# Anderson's bound from overlapping clusters, with boundary terms: one C–C π bond and three empty orbitals of lithium acetylide with its C2–C3 bond stretched to 1.40 Å

Lithium acetylide (C₂HLi, SMILES [Li]C#C, with its heavy atoms numbered from the left), with its C2–C3 bond stretched from 1.21 to 1.40 Å. It lies along z. We keep 2 electrons in 5 atom-centred combinations of RHF/cc-pVDZ orbitals, and freeze the other 14. They are 1 = px(C2), 2 = px(C3), 3 = sp(Li), 4 = px(Li), 5 = py(Li). Only the Coulomb integrals (pp|qq) and the larger exchange integrals (pq|pq) are kept, and the mean field of the others is included in h.

H = Σ h_pq E_pq + ½ Σ (pq|rs) (E_pq E_rs − δ_qr E_ps), where E_pq = a†_p↑ a_q↑ + a†_p↓ a_q↓. It is defined by these rounded integrals, in units of 5 millihartree, with h_pq = h_qp and (pq|rs) = (qp|rs) = (rs|pq). Any others are zero.
h11 = −115, h22 = −124, h33 = −52, h44 = −50, h55 = −51, h12 = −27, h14 = −13
(11|11) = 123, (11|22) = 65, (11|33) = 31, (11|44) = 39, (11|55) = 40, (22|22) = 119, (22|33) = 23, (22|44) = 28, (22|55) = 30, (33|33) = 54, (33|44) = 41, (33|55) = 41, (44|44) = 43, (44|55) = 38, (55|55) = 42
(34|34) = 6, (35|35) = 6

Proved bounds are rounded outwards, and the gaps between them come from the printed numbers. Means, estimates and other approximate numbers below are rounded one at a time, so a list of them can miss its exact total in the last digit, and one that shows as zero may just be small. The bounds and gains that are used to compare choices come from unrounded coefficients, so a proof with rounded ones can differ from them. Choices that are combined are tuned again together, so their gains do not simply add.

The aim is to bound the lowest energy E of 2 electrons from below. If H is a sum of terms H_c on small clusters, and each has the lowest level e_c, then every H_c − e_c is a sum of squares, and E ≥ Σ e_c. Let z1 = E_11 − 1 be the excess of electrons in orbital 1, S1 its spin, T12 = E_12 + E_21 a hop and P12 = (E_12² + E_21²)/2 a pair hop, and so on.

## A trial state

For an upper bound use a Gutzwiller state ψ. Start from the determinant with these molecular orbitals, given as unnormalized combinations of orbitals 1 to 5:
two electrons in (3, 5, 0, 1, 0)
Expand it in occupations of the original orbitals, and multiply each term by g_p for every doubly occupied p, with g = (0.9, 0.4, 1, 0.7, 1).
Summing exactly over its determinants gives ⟨z⟩ ≈ (−0.12, 0.02, −1.00, −0.90, −1.00) and E ≤ −210.54.

## Making H short-ranged

Choose a few clusters so that every hop and exchange integral lies in one, preferring those whose couplings are strong and share an orbital: A = {1, 2, 4}, B = {1, 3, 4} and C = {3, 4, 5}. We allow at most four clusters of three orbitals, and stop sooner if an extra one would add little in that respect.
In terms of the z, H has the constant −22, the linear terms 121.5 z1 + 81.5 z2 + 105 z3 + 114.5 z4 + 116 z5, and the repulsion ½ Σ J_pq z_p z_q, with J_pq = (pp|qq) − ½ (pq|pq) for p ≠ q and J_pp = (pp|pp). An exchange integral also contributes (pq|pq)(P_pq − 2 S_p·S_q). The repulsion reaches beyond the clusters, so split it into a part that fits inside them and a long-ranged part W(z) that is a sum of squares when the charges add up to zero. The more is kept inside, the less is lost with W. Tuned numerically for clusters that share each term equally, and rounded, the part inside is
13.8 z1² + 17.1 z2² + 13.2 z3² + 2.1 z4² − 8.1 z5² − 22.7 z1 z2 + 9.6 z1 z3 − 20 z1 z4 − 26.5 z2 z4 + 17.4 z3 z4 + 9.6 z3 z5 + 4.2 z4 z5
Exact elimination shows that the rest, W, is nonnegative for charges that add up to zero. So W(z − m) ≥ 0 for m = (−0.1, 0, −1, −0.9, −1), which is near ⟨z⟩ and has the same sum as z. Dropping that square leaves W(z) − W(z − m), which has at most a constant and terms that are linear in z. Since Σ z = −3, we can also take a tuned chemical potential μ = −21.5 from every linear term and put it in the constant, which matters because the number of electrons in a cluster is not fixed. Then
H ≥ −105.401 + 18.96 z1 − 7.82 z2 + 49.82 z3 + 40.78 z4 + 16.48 z5 + 13.8 z1² + 17.1 z2² + 13.2 z3² + 2.1 z4² − 8.1 z5² − 22.7 z1 z2 + 9.6 z1 z3 − 20 z1 z4 − 26.5 z2 z4 + 17.4 z3 z4 + 9.6 z3 z5 + 4.2 z4 z5 − 27 T12 − 13 T14 − 12 S3·S4 + 6 P34 − 12 S3·S5 + 6 P35

## Equal shares

Divide each term about equally among the clusters that contain it:
HA = 9.5 z1 − 7.82 z2 + 13.6 z4 + 6.9 z1² + 17.1 z2² + 0.7 z4² − 22.7 z1 z2 − 27 T12 − 10 z1 z4 − 6.5 T14 − 26.5 z2 z4
HB = 9.46 z1 + 24.9 z3 + 13.6 z4 + 6.9 z1² + 6.6 z3² + 0.7 z4² + 9.6 z1 z3 − 10 z1 z4 − 6.5 T14 + 8.7 z3 z4 − 6 S3·S4 + 3 P34
HC = 24.92 z3 + 13.58 z4 + 16.48 z5 + 6.6 z3² + 0.7 z4² − 8.1 z5² + 8.7 z3 z4 − 6 S3·S4 + 3 P34 + 9.6 z3 z5 − 12 S3·S5 + 6 P35 + 4.2 z4 z5

| cluster | lowest level, rounded down, with its three best numbers of electrons |
| --- | --- |
| A | −49.78 with 0 (singlet); −47.91 with 1 (doublet); −49.78 with 2 (singlet) |
| B | −25.46 with 0 (singlet); −25.48 with 1 (doublet); −25.49 with 2 (singlet) |
| C | −33.28 with 0 (singlet); −33.3 with 1 (doublet); −33.3 with 2 (singlet) |

So E ≥ −105.401 − 49.78 − 25.49 − 33.3 = −213.971.

## Where the clusters disagree

The bound can be low because we dropped a square, or because the separate ground states of the clusters fail to fit together into one state of all the electrons. To fit, they must at least agree about the orbitals that they share. We compare seven types of operator on those orbitals: charges, squared charges, products of charges, hops, spin couplings, pair hops and hops times charges, by which we mean (z_p + z_q) T_pq. Here are the means in those ground states, for up to three operators of each type, on which they differ most.

| operator | in each cluster | in ψ |
| --- | --- | --- |
| z1 | −1.00 in A, 0.08 in B | −0.12 |
| z4 | −1.00 in A, −0.09 in B, 0.00 in C | −0.90 |
| z1² | 1.00 in A, 0.24 in B | 0.32 |
| z4² | 1.00 in A, 0.24 in B, 0.00 in C | 0.90 |
| z1 z4 | 1.00 in A, −0.24 in B | 0.05 |
| T14 | 0.00 in A, 1.67 in B | 0.59 |
| S1·S4 | 0.00 in A, −0.57 in B | −0.02 |
| P14 | 0.00 in A, 0.22 in B | 0.02 |
| z3 z4 | 0.08 in B, 0.00 in C | 0.90 |
| P34 | −0.03 in B, 0.00 in C | 0.00 |

Adding x times an operator to one cluster and taking it from another leaves the sum unchanged. To first order it raises the bound by x times the difference of the means, so it should be added where its mean is larger. But that holds only until another level of a cluster becomes its lowest, which can be almost at once, as tuning μ tends to leave two levels nearly tied. So the means are only a guide. Even operators that aren't in H can be moved.

Here is the bound when some types of operator may be moved in the best way, with μ and the split of the repulsion tuned again each time (computed, not proved). With exactly equal shares it is about −213.91, and all the types together would give about −210.70. To find which of them matter, add them one at a time, best first. Stop at four, or once all the rest would gain less than 1 millihartree or 8% of the remaining gap to the upper bound. Besides rounding, two things can make a proof fall short of these bounds: its tuning favours small coefficients, and leaves W a safety margin.

Alone: charges, −210.72; squared charges, −212.56; products of charges, −213.06; hops, −213.59; spin couplings, −213.88; pair hops, −213.84; hops times charges, −213.53. Take the charges.

## A second bound

Tuned again for that choice, and rounded, the part inside is
1.2 z1² + 12.9 z2² + 25.3 z3² + 28.6 z4² + 2.8 z5² − 41.7 z1 z2 − 2.5 z1 z3 − 13.9 z1 z4 − 11.4 z2 z4 + 67.5 z3 z4 + 19 z3 z5 + 60.3 z4 z5
Exact elimination shows that the new W is also nonnegative for charges that add up to zero. With the same m, and μ = −5.4,
H ≥ −5.043 − 6.27 z1 − 12.23 z2 + 111.2 z3 + 179.19 z4 + 82.07 z5 + 1.2 z1² + 12.9 z2² + 25.3 z3² + 28.6 z4² + 2.8 z5² − 41.7 z1 z2 − 2.5 z1 z3 − 13.9 z1 z4 − 11.4 z2 z4 + 67.5 z3 z4 + 19 z3 z5 + 60.3 z4 z5 − 27 T12 − 13 T14 − 12 S3·S4 + 6 P34 − 12 S3·S5 + 6 P35

Letting the charges move, and rounding, gives
HA = 0.6 z1 − 12.23 z2 + 16.8 z4 + 0.6 z1² + 12.9 z2² + 9.5 z4² − 41.7 z1 z2 − 27 T12 − 7 z1 z4 − 6.5 T14 − 11.4 z2 z4
HB = −6.87 z1 + 45.8 z3 + 58.8 z4 + 0.6 z1² + 12.7 z3² + 9.5 z4² − 2.5 z1 z3 − 6.9 z1 z4 − 6.5 T14 + 33.8 z3 z4 − 6 S3·S4 + 3 P34
HC = 65.4 z3 + 103.59 z4 + 82.07 z5 + 12.6 z3² + 9.6 z4² + 2.8 z5² + 33.7 z3 z4 − 6 S3·S4 + 3 P34 + 19 z3 z5 − 12 S3·S5 + 6 P35 + 60.3 z4 z5

| cluster | lowest level, rounded down, with its three best numbers of electrons |
| --- | --- |
| A | −42.27 with 0 (singlet); −42.2 with 2 (singlet); −40.79 with 5 (doublet) |
| B | −50.53 with 0 (singlet); −50.49 with 1 (doublet); −50.68 with 2 (singlet) |
| C | −113.06 with 0 (singlet); −113.09 with 1 (doublet); −109.24 with 2 (singlet) |

So E ≥ −5.043 − 42.27 − 50.68 − 113.09 = −211.083.

The lower bound is at most 0.55 below the upper bound. Evaluating each nonnegative part in ψ shows where that slack lies.

| part | slack |
| --- | --- |
| the dropped square W(z − m) | 0.07 |
| cluster A, above its lowest level | 0.24 |
| cluster B, above its lowest level | 0.19 |
| cluster C, above its lowest level | 0.04 |
| rounding of the total and of the rows above | 0.01 |

## Result

So, rounding outwards, −211.09 ≤ E ≤ −210.54 is proved for this Hamiltonian. The window is 0.55 wide (about 2.8 millihartree). Diagonalizing in floating point gives E ≈ −210.70, which isn't part of the proof.

# The same method for 7 electrons in 6 orbitals of the aminomethyl radical with its H3–C–N–H5 dihedral at 60°

The aminomethyl radical (CH₄N, SMILES [CH2]N), turned about its C–N bond so that the dihedral H3–C–N–H5 is 60° (from 41°). Bond lengths in Å: C–N 1.39; C–H3 1.07; N–H6 1.01. We keep 7 electrons in 6 atom-centred combinations of ROHF/def2-SVP orbitals of the doublet, and freeze the other 10. They are 1 = sp(N→H6), 2 = s(H6), 3 = sp(C→H3), 4 = s(H3), 5 = sp(N), 6 = p(C). Only the Coulomb integrals (pp|qq) and the larger exchange integrals (pq|pq) are kept, and the mean field of the others is included in h. Off-diagonal elements of h that are smaller than 40 millihartree are dropped.

H = Σ h_pq E_pq + ½ Σ (pq|rs) (E_pq E_rs − δ_qr E_ps), where E_pq = a†_p↑ a_q↑ + a†_p↓ a_q↓. It is defined by these rounded integrals, in units of 5 millihartree, with h_pq = h_qp and (pq|rs) = (qp|rs) = (rs|pq). Any others are zero.
h11 = −661, h22 = −457, h33 = −543, h44 = −422, h55 = −609, h66 = −497, h12 = −85, h13 = 18, h15 = −12, h25 = −11, h34 = −83, h35 = −8, h56 = 23
(11|11) = 190, (11|22) = 106, (11|33) = 61, (11|44) = 44, (11|55) = 133, (11|66) = 61, (22|22) = 158, (22|33) = 45, (22|44) = 34, (22|55) = 78, (22|66) = 46, (33|33) = 164, (33|44) = 102, (33|55) = 61, (33|66) = 115, (44|44) = 161, (44|55) = 47, (44|66) = 73, (55|55) = 142, (55|66) = 60, (66|66) = 113
(15|15) = 12, (36|36) = 12

The aim is to bound the lowest energy E of 7 electrons from below.

## A trial state

For an upper bound use a Gutzwiller state ψ. Start from the determinant with these molecular orbitals, given as unnormalized combinations of orbitals 1 to 6:
two electrons in each of (50, 42, −2, 2, 0, 3), (−2, 2, 49, 50, 0, 2) and (0, 0, 1, −1, 50, −15)
one up electron in (−2, −1, 0, −2, 15, 50)
Expand it in occupations of the original orbitals, and multiply each term by g_p for every doubly occupied p, with g = (0.9, 0.75, 0.95, 0.75, 0.75, 0.95).
Summing exactly over its determinants gives ⟨z⟩ ≈ (0.21, −0.21, 0.08, −0.08, 0.87, 0.13) and E ≤ −2523.28.

## Making H short-ranged

Choose a few clusters so that every hop and exchange integral lies in one, preferring those whose couplings are strong and share an orbital: A = {1, 2, 3, 5}, B = {1, 3, 4, 6} and C = {3, 4, 5, 6}. We allow at most three clusters of four orbitals, and stop sooner if an extra one would add little in that respect.
In terms of the z, H has the constant −2135, the linear terms −167 z1 − 69 z2 − 83 z3 − 41.5 z4 − 165 z5 − 91.5 z6, and the repulsion ½ Σ J_pq z_p z_q, with J_pq = (pp|qq) − ½ (pq|pq) for p ≠ q and J_pp = (pp|pp). An exchange integral also contributes (pq|pq)(P_pq − 2 S_p·S_q). The repulsion reaches beyond the clusters, so split it into a part that fits inside them and a long-ranged part W(z) that is a sum of squares when the charges add up to zero. Tuned numerically for clusters that share each term equally, and rounded, the part inside is
13.4 z1² + 32.1 z2² + 22.4 z3² + 65.4 z4² + 2.1 z5² + 56.5 z6² − 22.4 z1 z2 − 45.7 z1 z3 − 22.1 z1 z4 − 22.8 z1 z5 − 20.1 z1 z6 − 29.7 z2 z3 − 36.7 z2 z5 + 27.5 z3 z4 − 23.3 z3 z5 + 92.2 z3 z6 + 2.7 z4 z5 + 96.3 z4 z6 − 8.7 z5 z6
Exact elimination shows that the rest, W, is nonnegative for charges that add up to zero. So W(z − m) ≥ 0 for m = (0.2, −0.2, 0.1, −0.1, 0.9, 0.1), which is near ⟨z⟩ and has the same sum as z. Dropping that square leaves W(z) − W(z − m), which has at most a constant and terms that are linear in z. Since Σ z = 1, we can also take a tuned chemical potential μ = −0.4 from every linear term and put it in the constant, which matters because the number of electrons in a cluster is not fixed. Then
H ≥ −2208.417 − 12.65 z1 + 50.22 z2 + 5.82 z3 + 7.29 z4 − 22.69 z5 − 18.24 z6 + 13.4 z1² + 32.1 z2² + 22.4 z3² + 65.4 z4² + 2.1 z5² + 56.5 z6² − 22.4 z1 z2 − 45.7 z1 z3 − 22.1 z1 z4 − 22.8 z1 z5 − 20.1 z1 z6 − 29.7 z2 z3 − 36.7 z2 z5 + 27.5 z3 z4 − 23.3 z3 z5 + 92.2 z3 z6 + 2.7 z4 z5 + 96.3 z4 z6 − 8.7 z5 z6 − 85 T12 + 18 T13 − 12 T15 − 24 S1·S5 + 12 P15 − 11 T25 − 83 T34 − 8 T35 − 24 S3·S6 + 12 P36 + 23 T56

## Equal shares

Divide each term about equally among the clusters that contain it:
HA = −6.3 z1 + 50.22 z2 + 1.9 z3 − 11.3 z5 + 6.7 z1² + 32.1 z2² + 7.5 z3² + 1.1 z5² − 22.4 z1 z2 − 85 T12 − 22.9 z1 z3 + 9 T13 − 22.8 z1 z5 − 12 T15 − 24 S1·S5 + 12 P15 − 29.7 z2 z3 − 36.7 z2 z5 − 11 T25 − 11.7 z3 z5 − 4 T35
HB = −6.35 z1 + 1.9 z3 + 3.6 z4 − 9.1 z6 + 6.7 z1² + 7.5 z3² + 32.7 z4² + 28.3 z6² − 22.8 z1 z3 + 9 T13 − 22.1 z1 z4 − 20.1 z1 z6 + 13.8 z3 z4 − 41.5 T34 + 46.1 z3 z6 − 12 S3·S6 + 6 P36 + 48.1 z4 z6
HC = 2.02 z3 + 3.69 z4 − 11.39 z5 − 9.14 z6 + 7.4 z3² + 32.7 z4² + z5² + 28.2 z6² + 13.7 z3 z4 − 41.5 T34 − 11.6 z3 z5 − 4 T35 + 46.1 z3 z6 − 12 S3·S6 + 6 P36 + 2.7 z4 z5 + 48.2 z4 z6 − 8.7 z5 z6 + 23 T56

| cluster | lowest level, rounded down, with its three best numbers of electrons |
| --- | --- |
| A | −158.37 with 2 (singlet); −158.28 with 5 (doublet); −158.35 with 6 (singlet) |
| B | −72.24 with 4 (singlet); −72.28 with 5 (doublet); −72.29 with 6 (singlet) |
| C | −73.49 with 3 (doublet); −102.27 with 4 (singlet); −95.05 with 5 (doublet) |

So E ≥ −2208.417 − 158.37 − 72.29 − 102.27 = −2541.347.

## Where the clusters disagree

The bound can be low because we dropped a square, or because the separate ground states of the clusters fail to fit together into one state of all the electrons. Here are the means in those ground states, for up to three operators of each type, on which they differ most.

| operator | in each cluster | in ψ |
| --- | --- | --- |
| z3 | −0.97 in A, 0.04 in B, 0.01 in C | 0.08 |
| z5 | −0.87 in A, 0.02 in C | 0.87 |
| z6 | 0.99 in B, −0.02 in C | 0.13 |
| z3² | 0.97 in A, 0.43 in B, 0.42 in C | 0.42 |
| z5² | 0.87 in A, 0.31 in C | 0.87 |
| z6² | 1.00 in B, 0.31 in C | 0.13 |
| z1 z3 | −0.21 in A, 0.03 in B | 0.01 |
| T13 | −0.39 in A, −0.15 in B | −0.16 |
| (z1 + z3) T13 | 0.16 in A, −0.09 in B | −0.03 |
| z3 z5 | 0.84 in A, 0.02 in C | 0.07 |
| T35 | −0.12 in A, 0.17 in C | 0.11 |
| (z3 + z5) T35 | 0.12 in A, 0.00 in C | 0.06 |
| z3 z6 | 0.03 in B, −0.02 in C | 0.01 |
| P36 | −0.05 in B, −0.01 in C | 0.00 |
| T46 | 0.00 in B, 0.16 in C | 0.03 |
| P46 | −0.05 in B, −0.01 in C | 0.00 |

Here is the bound when some types of operator may be moved in the best way, with μ and the split of the repulsion tuned again each time (computed, not proved). With exactly equal shares it is about −2541.14, and all the types together would give about −2524.70.

Alone: charges, −2529.40; squared charges, −2533.53; products of charges, −2536.95; hops, −2540.57; spin couplings, −2541.08; pair hops, −2541.04; hops times charges, −2539.91. Take the charges.

Adding next: squared charges, −2527.40; products of charges, −2529.17; hops, −2527.24; spin couplings, −2528.89; pair hops, −2529.32; hops times charges, −2529.12. Take the hops.

Adding next: squared charges, −2524.88; products of charges, −2526.60; spin couplings, −2526.88; pair hops, −2527.06; hops times charges, −2527.12. Take the squared charges.

## A second bound

Tuned again for that choice, and rounded, the part inside is
76.7 z1² + 75.5 z2² + 36.8 z3² + 50 z4² + 54.5 z5² + 14 z6² + 84.2 z1 z2 − 2.5 z1 z3 − 4.8 z1 z4 + 92.2 z1 z5 + 0.2 z1 z6 − 3.7 z2 z3 + 58 z2 z5 + 26.3 z3 z4 − 0.7 z3 z5 + 21.3 z3 z6 + z5 z6
Exact elimination shows that the new W is also nonnegative for charges that add up to zero. With the same m, and μ = −7.2,
H ≥ −2165.73 − 117.97 z1 − 34.77 z2 − 7.07 z3 + 19.73 z4 − 117.77 z5 − 18.27 z6 + 76.7 z1² + 75.5 z2² + 36.8 z3² + 50 z4² + 54.5 z5² + 14 z6² + 84.2 z1 z2 − 2.5 z1 z3 − 4.8 z1 z4 + 92.2 z1 z5 + 0.2 z1 z6 − 3.7 z2 z3 + 58 z2 z5 + 26.3 z3 z4 − 0.7 z3 z5 + 21.3 z3 z6 + z5 z6 − 85 T12 + 18 T13 − 12 T15 − 24 S1·S5 + 12 P15 − 11 T25 − 83 T34 − 8 T35 − 24 S3·S6 + 12 P36 + 23 T56

Letting the charges, hops and squared charges move, and rounding, gives
HA = −117.6 z1 − 34.77 z2 − 0.3 z3 − 58.9 z5 + 76.7 z1² + 75.5 z2² + 47.6 z5² + 84.2 z1 z2 − 85 T12 − 1.3 z1 z3 + 12.2 T13 + 92.2 z1 z5 − 12 T15 − 24 S1·S5 + 12 P15 − 3.7 z2 z3 + 58 z2 z5 − 11 T25 − 0.3 z3 z5 + 1.2 T35
HB = −0.37 z1 − 10.3 z3 + 4.9 z4 − 7.8 z6 + 23.1 z3² + 25 z4² + 7 z6² − 1.2 z1 z3 + 5.8 T13 − 4.8 z1 z4 + 0.2 z1 z6 + 13.2 z3 z4 − 47.8 T34 + 10.7 z3 z6 − 1.1 T36 − 12 S3·S6 + 6 P36 − 0.2 T46
HC = 3.53 z3 + 14.83 z4 − 58.87 z5 − 10.47 z6 + 13.7 z3² + 25 z4² + 6.9 z5² + 7 z6² + 13.1 z3 z4 − 35.2 T34 − 0.4 z3 z5 − 9.2 T35 + 10.6 z3 z6 + 1.1 T36 − 12 S3·S6 + 6 P36 + 0.2 T46 + z5 z6 + 23 T56

| cluster | lowest level, rounded down, with its three best numbers of electrons |
| --- | --- |
| A | −156.57 with 4 (singlet); −156.48 with 5 (doublet); −156.47 with 6 (singlet) |
| B | −81.46 with 3 (doublet); −81.38 with 4 (singlet); −81.36 with 5 (doublet) |
| C | −118.8 with 4 (singlet); −121.39 with 5 (doublet); −114.06 with 6 (singlet) |

So E ≥ −2165.73 − 156.57 − 81.46 − 121.39 = −2525.15.

The lower bound is at most 1.87 below the upper bound.

| part | slack |
| --- | --- |
| the dropped square W(z − m) | 0.00 |
| cluster A, above its lowest level | 0.63 |
| cluster B, above its lowest level | 0.54 |
| cluster C, above its lowest level | 0.69 |
| rounding of the total and of the rows above | 0.01 |

## Result

So −2525.15 ≤ E ≤ −2523.28 is proved for this Hamiltonian. The window is 1.87 wide (about 9.4 millihartree). Diagonalizing in floating point gives E ≈ −2524.11, which isn't part of the proof.

# The same method for 7 electrons in 6 orbitals of the aminomethyl radical with its H3–C–N–H5 dihedral at 180°

The aminomethyl radical (CH₄N, SMILES [CH2]N), turned about its C–N bond so that the dihedral H3–C–N–H5 is 180° (from 41°). Bond lengths in Å: C–H3 1.07; N–H6 1.01. We keep 7 electrons in 6 atom-centred combinations of ROHF/def2-SVP orbitals of the doublet, and freeze the other 10. They are 1 = sp(N→H6), 2 = s(H6), 3 = sp(C→H3), 4 = s(H3), 5 = sp(N), 6 = p(C). Only the Coulomb integrals (pp|qq) and the larger exchange integrals (pq|pq) are kept, and the mean field of the others is included in h. Off-diagonal elements of h that are smaller than 40 millihartree are dropped.

H = Σ h_pq E_pq + ½ Σ (pq|rs) (E_pq E_rs − δ_qr E_ps), where E_pq = a†_p↑ a_q↑ + a†_p↓ a_q↓. It is defined by these rounded integrals, in units of 5 millihartree, with h_pq = h_qp and (pq|rs) = (qp|rs) = (rs|pq). Any others are zero.
h11 = −665, h22 = −468, h33 = −547, h44 = −430, h55 = −607, h66 = −498, h12 = −85, h13 = −9, h15 = −11, h16 = −20, h25 = −12, h34 = −84, h56 = 14
(11|11) = 190, (11|22) = 106, (11|33) = 62, (11|44) = 47, (11|55) = 133, (11|66) = 61, (22|22) = 157, (22|33) = 48, (22|44) = 41, (22|55) = 78, (22|66) = 46, (33|33) = 164, (33|44) = 102, (33|55) = 61, (33|66) = 116, (44|44) = 160, (44|55) = 46, (44|66) = 73, (55|55) = 139, (55|66) = 61, (66|66) = 115
(15|15) = 12, (36|36) = 12

The aim is to bound the lowest energy E of 7 electrons from below.

## A trial state

For an upper bound use a Gutzwiller state ψ. Start from the determinant with these molecular orbitals, given as unnormalized combinations of orbitals 1 to 6:
two electrons in each of (50, 41, 1, −1, 2, 14), (1, −1, 50, 50, 0, −1) and (1, 3, 0, 0, 50, −18)
one up electron in (−6, −11, 0, 0, 19, 50)
Expand it in occupations of the original orbitals, and multiply each term by g_p for every doubly occupied p, with g = (0.9, 0.75, 0.95, 0.75, 0.8, 0.55).
Summing exactly over its determinants gives ⟨z⟩ ≈ (0.21, −0.22, 0.10, −0.10, 0.94, 0.07) and E ≤ −2534.08.

## Making H short-ranged

Choose a few clusters so that every hop and exchange integral lies in one, preferring those whose couplings are strong and share an orbital: A = {1, 2, 3, 5}, B = {1, 2, 5, 6} and C = {1, 3, 4, 6}. We allow at most three clusters of four orbitals, and stop sooner if an extra one would add little in that respect.
In terms of the z, H has the constant −2146, the linear terms −167 z1 − 70.5 z2 − 82 z3 − 41 z4 − 164.5 z5 − 89.5 z6, and the repulsion ½ Σ J_pq z_p z_q, with J_pq = (pp|qq) − ½ (pq|pq) for p ≠ q and J_pp = (pp|pp). An exchange integral also contributes (pq|pq)(P_pq − 2 S_p·S_q). The repulsion reaches beyond the clusters, so split it into a part that fits inside them and a long-ranged part W(z) that is a sum of squares when the charges add up to zero. Tuned numerically for clusters that share each term equally, and rounded, the part inside is
4.9 z1² + 28.6 z2² + 0.5 z3² + 16.3 z4² + 23.7 z5² + 48.3 z6² − 33.6 z1 z2 − 13.9 z1 z3 − 24.6 z1 z4 − 7.6 z1 z5 − 31.7 z1 z6 + 1.9 z2 z3 − 17.3 z2 z5 − 9 z2 z6 − 42.6 z3 z4 + 9.1 z3 z5 + 71.8 z3 z6 + 42.7 z4 z6 + 8.3 z5 z6
Exact elimination shows that the rest, W, is nonnegative for charges that add up to zero. So W(z − m) ≥ 0 for m = (0.2, −0.2, 0.1, −0.1, 0.9, 0.1), which is near ⟨z⟩ and has the same sum as z. Dropping that square leaves W(z) − W(z − m), which has at most a constant and terms that are linear in z. Since Σ z = 1, we can also take a tuned chemical potential μ = −8.1 from every linear term and put it in the constant, which matters because the number of electrons in a cluster is not fixed. Then
H ≥ −2204.477 − 19.94 z1 + 37.34 z2 − 15.57 z3 + 19.37 z4 − 60.24 z5 − 23.8 z6 + 4.9 z1² + 28.6 z2² + 0.5 z3² + 16.3 z4² + 23.7 z5² + 48.3 z6² − 33.6 z1 z2 − 13.9 z1 z3 − 24.6 z1 z4 − 7.6 z1 z5 − 31.7 z1 z6 + 1.9 z2 z3 − 17.3 z2 z5 − 9 z2 z6 − 42.6 z3 z4 + 9.1 z3 z5 + 71.8 z3 z6 + 42.7 z4 z6 + 8.3 z5 z6 − 85 T12 − 9 T13 − 11 T15 − 24 S1·S5 + 12 P15 − 20 T16 − 12 T25 − 84 T34 − 24 S3·S6 + 12 P36 + 14 T56

## Equal shares

Divide each term about equally among the clusters that contain it:
HA = −6.6 z1 + 18.7 z2 − 7.8 z3 − 30.1 z5 + 1.6 z1² + 14.3 z2² + 0.3 z3² + 11.8 z5² − 16.8 z1 z2 − 42.5 T12 − 7 z1 z3 − 4.5 T13 − 3.8 z1 z5 − 5.5 T15 − 12 S1·S5 + 6 P15 + 1.9 z2 z3 − 8.7 z2 z5 − 6 T25 + 9.1 z3 z5
HB = −6.6 z1 + 18.64 z2 − 30.14 z5 − 11.9 z6 + 1.6 z1² + 14.3 z2² + 11.9 z5² + 24.1 z6² − 16.8 z1 z2 − 42.5 T12 − 3.8 z1 z5 − 5.5 T15 − 12 S1·S5 + 6 P15 − 15.8 z1 z6 − 10 T16 − 8.6 z2 z5 − 6 T25 − 9 z2 z6 + 8.3 z5 z6 + 14 T56
HC = −6.74 z1 − 7.77 z3 + 19.37 z4 − 11.9 z6 + 1.7 z1² + 0.2 z3² + 16.3 z4² + 24.2 z6² − 6.9 z1 z3 − 4.5 T13 − 24.6 z1 z4 − 15.9 z1 z6 − 10 T16 − 42.6 z3 z4 − 84 T34 + 71.8 z3 z6 − 24 S3·S6 + 12 P36 + 42.7 z4 z6

| cluster | lowest level, rounded down, with its three best numbers of electrons |
| --- | --- |
| A | −90.75 with 4 (singlet); −90.81 with 5 (doublet); −90.83 with 6 (singlet) |
| B | −98.13 with 4 (singlet); −98.1 with 5 (doublet); −75.98 with 6 (singlet) |
| C | −151.48 with 4 (singlet); −151.53 with 5 (doublet); −151.61 with 6 (singlet) |

So E ≥ −2204.477 − 90.83 − 98.13 − 151.61 = −2545.047.

## Where the clusters disagree

The bound can be low because we dropped a square, or because the separate ground states of the clusters fail to fit together into one state of all the electrons. Here are the means in those ground states, for up to three operators of each type, on which they differ most.

| operator | in each cluster | in ψ |
| --- | --- | --- |
| z1 | 0.23 in A, 0.12 in B, 1.00 in C | 0.21 |
| z3 | 0.99 in A, −0.06 in C | 0.10 |
| z6 | −0.16 in B, 0.95 in C | 0.07 |
| z1² | 0.45 in A, 0.44 in B, 1.00 in C | 0.44 |
| z5² | 1.00 in A, 0.41 in B | 0.94 |
| z6² | 0.34 in B, 1.00 in C | 0.08 |
| S1·S2 | −0.41 in A, −0.37 in B | −0.41 |
| P12 | 0.38 in A, 0.34 in B | 0.37 |
| (z1 + z2) T12 | 0.01 in A, −0.12 in B | −0.01 |
| z1 z3 | 0.22 in A, −0.06 in C | 0.02 |
| (z1 + z3) T13 | 0.14 in A, 0.03 in C | 0.01 |
| z1 z5 | 0.23 in A, −0.02 in B | 0.19 |
| T15 | −0.06 in A, 0.34 in B | 0.01 |
| (z1 + z5) T15 | −0.04 in A, 0.14 in B | 0.00 |
| z1 z6 | −0.04 in B, 0.95 in C | 0.00 |
| T16 | 0.64 in B, 0.01 in C | 0.32 |
| S1·S6 | −0.07 in B, 0.00 in C | −0.02 |
| P16 | 0.03 in B, 0.00 in C | 0.01 |
| T25 | 0.07 in A, 0.52 in B | 0.10 |
| S2·S5 | 0.00 in A, −0.04 in B | 0.00 |
| P25 | −0.02 in A, 0.02 in B | 0.00 |

Here is the bound when some types of operator may be moved in the best way, with μ and the split of the repulsion tuned again each time (computed, not proved). With exactly equal shares it is about −2544.74, and all the types together would give about −2535.07.

Alone: charges, −2541.42; squared charges, −2541.26; products of charges, −2543.95; hops, −2539.37; spin couplings, −2542.30; pair hops, −2543.75; hops times charges, −2544.14. Take the hops.

Adding next: charges, −2537.82; squared charges, −2537.53; products of charges, −2538.58; spin couplings, −2538.78; pair hops, −2539.30; hops times charges, −2538.75. Take the squared charges.

Adding next: charges, −2535.36; products of charges, −2535.24; spin couplings, −2536.97; pair hops, −2537.24; hops times charges, −2536.82. Take the products of charges.

## A second bound

Tuned again for that choice, and rounded, the part inside is
−6.3 z1² + 39.1 z2² + 62.4 z3² + 74.1 z4² + 24.8 z5² + 36.5 z6² − 34.6 z1 z2 − 54.6 z1 z3 − 55.9 z1 z4 − 18.9 z1 z5 − 61.2 z1 z6 − 6.7 z2 z3 − 6 z2 z5 − 14.2 z2 z6 + 76.5 z3 z4 + 1.3 z3 z5 + 73.6 z3 z6 + 50.3 z4 z6 − 4.6 z5 z6
Exact elimination shows that the new W is also nonnegative for charges that add up to zero. With the same m, and μ = −7.5,
H ≥ −2209.577 − 2.2 z1 + 32.35 z2 − 3.38 z3 + 23.92 z4 − 56.23 z5 − 4.99 z6 − 6.3 z1² + 39.1 z2² + 62.4 z3² + 74.1 z4² + 24.8 z5² + 36.5 z6² − 34.6 z1 z2 − 54.6 z1 z3 − 55.9 z1 z4 − 18.9 z1 z5 − 61.2 z1 z6 − 6.7 z2 z3 − 6 z2 z5 − 14.2 z2 z6 + 76.5 z3 z4 + 1.3 z3 z5 + 73.6 z3 z6 + 50.3 z4 z6 − 4.6 z5 z6 − 85 T12 − 9 T13 − 11 T15 − 24 S1·S5 + 12 P15 − 20 T16 − 12 T25 − 84 T34 − 24 S3·S6 + 12 P36 + 14 T56

Letting the hops, squared charges and products of charges move, and rounding, gives
HA = −0.7 z1 + 16.2 z2 − 1.7 z3 − 28.1 z5 − 7.9 z1² + 9.2 z2² + 22 z5² − 14.8 z1 z2 − 20.1 T12 − 4.6 z1 z3 − 0.1 T13 − 9.5 z1 z5 − 6.4 T15 − 12 S1·S5 + 6 P15 − 6.7 z2 z3 − 14.9 z2 z5 − 6.3 T25 + 1.3 z3 z5
HB = −0.7 z1 + 16.15 z2 − 28.13 z5 − 2.5 z6 + 1.3 z1² + 29.9 z2² + 2.8 z5² + 35.2 z6² − 19.8 z1 z2 − 64.9 T12 − 9.4 z1 z5 − 4.6 T15 − 12 S1·S5 + 6 P15 − 61.4 z1 z6 − 20 T16 + 8.9 z2 z5 − 5.7 T25 − 14.2 z2 z6 − 4.6 z5 z6 + 14 T56
HC = −0.8 z1 − 1.68 z3 + 23.92 z4 − 2.49 z6 + 0.3 z1² + 62.4 z3² + 74.1 z4² + 1.3 z6² − 50 z1 z3 − 8.9 T13 − 55.9 z1 z4 + 0.2 z1 z6 + 76.5 z3 z4 − 84 T34 + 73.6 z3 z6 − 24 S3·S6 + 12 P36 + 50.3 z4 z6

| cluster | lowest level, rounded down, with its three best numbers of electrons |
| --- | --- |
| A | −40.28 with 1 (doublet); −40.27 with 6 (singlet); −40.26 with 7 (doublet) |
| B | −133.41 with 4 (singlet); −142.65 with 5 (doublet); −125.96 with 6 (singlet) |
| C | −142.9 with 4 (singlet); −142.9 with 5 (doublet); −142.79 with 6 (singlet) |

So E ≥ −2209.577 − 40.28 − 142.65 − 142.9 = −2535.407.

The lower bound is at most 1.33 below the upper bound.

| part | slack |
| --- | --- |
| the dropped square W(z − m) | 0.05 |
| cluster A, above its lowest level | 0.30 |
| cluster B, above its lowest level | 0.35 |
| cluster C, above its lowest level | 0.62 |
| rounding of the total and of the rows above | 0.01 |

## Result

So, rounding outwards, −2535.41 ≤ E ≤ −2534.08 is proved for this Hamiltonian. The window is 1.33 wide (about 6.7 millihartree). Diagonalizing in floating point gives E ≈ −2534.82, which isn't part of the proof.